Lowest level of a polyomino of 18 squares with free and hard walls

· A B · ·
C D E F ·
G H I J ·
K L M N O
· P Q R ·

In the union of these 18 unit squares, a particle has the energy ∫|∇ψ|² + ∮αψ², so that ∂ψ/∂n + αψ = 0 on the boundary. Here α = ∞ (hard, ψ = 0) along the left of P and the right of O; and α = 0 (free, or Neumann) on every other wall. Bound the lowest eigenvalue λ, in the continuum. How does λ respond to a change of one wall?

Bounds are rounded outwards (lower ones down, upper ones up). Gaps come from the printed bounds.

Along a straight run of squares, the energy per unit probability is at least the lowest level of an interval with the same length and end coefficients.

direction | runs | length | α at the ends | level ≥
along x | AB | 2 | 0, 0 | 0
along x | CDEF, GHIJ | 4 | 0, 0 | 0
along x | KLMNO | 5 | 0, ∞ | 0.0986
along x | PQR | 3 | 0, ∞ | 0.2741
along y | ADHLP, BEIMQ | 5 | 0, 0 | 0
along y | CGK | 3 | 0, 0 | 0
along y | FJNR | 4 | 0, 0 | 0
along y | O | 1 | 0, 0 | 0

No square's two runs are cheaper than A's, so slicing gives only λ ≥ 0.

From above, try a piecewise bilinear ψ with these corner values:

 · 19 19 19  ·  ·
16 17 18 17 16  ·
15 15 15 15 15  ·
10 11 11 12  9  0
 8  0  7  9  7  0
 ·  0  5  8  9  ·

Summed over A to R, ∫|∇ψ|² = (16 + 16 + 16 + 40 + 40 + 16 + 124 + 96 + 76 + 144 + 408 + 460 + 88 + 76 + 394 + 226 + 52 + 12)/6 = 1150/3 and ∫ψ² = (11998 + 11998 + 8938 + 9526 + 9526 + 8938 + 5914 + 6132 + 6358 + 5922 + 2076 + 2110 + 3466 + 3118 + 772 + 436 + 1918 + 2454)/36 = 25400/9. So λ ≤ 69/508 ≤ 0.1359.

Hersch's method gives each shared edge its own number p, and adds p∫ψ² over that edge to the energy on one side and −p∫ψ² on the other, which changes nothing in total. Each square then separates into intervals with these Robin coefficients at their ends (α at walls), and λ is at least the lowest square's level. The table gives each interval's two coefficients and its ground state, with rounded constants and coordinates measured within the square, and adds up the exact levels, each rounded down.

square | x ends: ground state | y ends: ground state | level ≥
A | (0, 0.01): cos(0.0998x) | (0.07, 0): cos(0.262(1−y)) | 0.0099 + 0.0683 = 0.0782
B | (−0.01, 0): cosh(0.100(1−x)) | (0.1, 0): cos(0.311(1−y)) | −0.0101 + 0.0967 = 0.0866
C | (0, −0.01): cosh(0.100x) | (0.1, 0): cos(0.311(1−y)) | −0.0101 + 0.0967 = 0.0866
D | (0.01, 0.03): cos(0.199x − 0.050) | (0.12, −0.07): cos(0.202y − 0.54) | 0.0397 + 0.0409 = 0.0806
E | (−0.03, 0.08): cos(0.216x + 0.14) | (0.15, −0.1): cos(0.186y − 0.68) | 0.0468 + 0.0344 = 0.0812
F | (−0.08, 0): cosh(0.287(1−x)) | (0.17, 0): cos(0.401(1−y)) | −0.0822 + 0.1607 = 0.0785
G | (0, 0.03): cos(0.172x) | (0.17, −0.1): cos(0.228y − 0.64) | 0.0297 + 0.0517 = 0.0814
H | (−0.03, 0.05): cos(0.136x + 0.22) | (0.21, −0.12): cos(0.251y − 0.70) | 0.0183 + 0.0629 = 0.0812
I | (−0.05, 0.08): cos(0.160x + 0.30) | (0.24, −0.15): cos(0.229y − 0.81) | 0.0257 + 0.0524 = 0.0781
J | (−0.08, 0): cosh(0.287(1−x)) | (0.42, −0.17): cos(0.406y − 0.80) | −0.0822 + 0.1647 = 0.0825
K | (0, 0.29): cos(0.514x) | (0, −0.17): cosh(0.424y) | 0.2640 − 0.1801 = 0.0839
L | (−0.29, −0.09): cosh(0.635(1−x) − 0.14) | (1.07, −0.21): sin(0.700y + 0.58) | −0.4038 + 0.4900 = 0.0862
M | (0.09, 0.05): cos(0.371x − 0.24) | (0.24, −0.24): exp(0.24y) | 0.1379 − 0.0576 = 0.0803
N | (−0.05, 0.97): cos(0.812x + 0.061) | (−0.1, −0.42): cosh(0.758y − 0.13) | 0.6596 − 0.5739 = 0.0857
O | (−0.97, ∞): sin(0.299(1−x)) | (0, 0): 1 | 0.0894
P | (∞, −0.37): sin(1.29x) | (0, −1.07): cosh(1.26y) | 1.6688 − 1.5827 = 0.0861
Q | (0.37, 0.01): cos(0.583x − 0.57) | (0, −0.24): cosh(0.510y) | 0.3396 − 0.2605 = 0.0791
R | (−0.01, 0): cosh(0.100(1−x)) | (0, 0.1): cos(0.311y) | −0.0101 + 0.0967 = 0.0866

Hence λ ≥ 0.0781, set by I. Subdividing tightens this. Each row below uses the optimal p on its grid for the lower bound, and Rayleigh–Ritz with piecewise biquadratic functions for the upper one. Graded parts grow as 1:3:5:… from both ends.

parts per side | numbers p | functions | lower | upper | gap/upper | time
1 | 26 | 87 | 0.0822 | 0.1171 | 30% | 10 ms
2 equal | 124 | 319 | 0.0908 | 0.1128 | 20% | 20 ms
4 graded | 536 | 1215 | 0.0988 | 0.1087 | 9.1% | 60 ms
8 graded | 2224 | 4735 | 0.1028 | 0.1070 | 3.9% | 0.3 s
16 graded | 9056 | 18687 | 0.1046 | 0.1064 | 1.7% | 1.2 s

With a single wall changed, the same two methods give these enclosures of λ, for seven of the 14 walls.

wall | α | lower | upper
left of P | ∞ → 0 | 0.03385 | 0.03390
right of O | ∞ → 0 | 0.0679 | 0.0701
top of C | 0 → ∞ | 0.2226 | 0.2296
top of O | 0 → ∞ | 0.1250 | 0.1296
bottom of K | 0 → ∞ | 0.1370 | 0.1373
right of FJ | 0 → ∞ | 0.2114 | 0.2155
top of F | 0 → ∞ | 0.2182 | 0.2268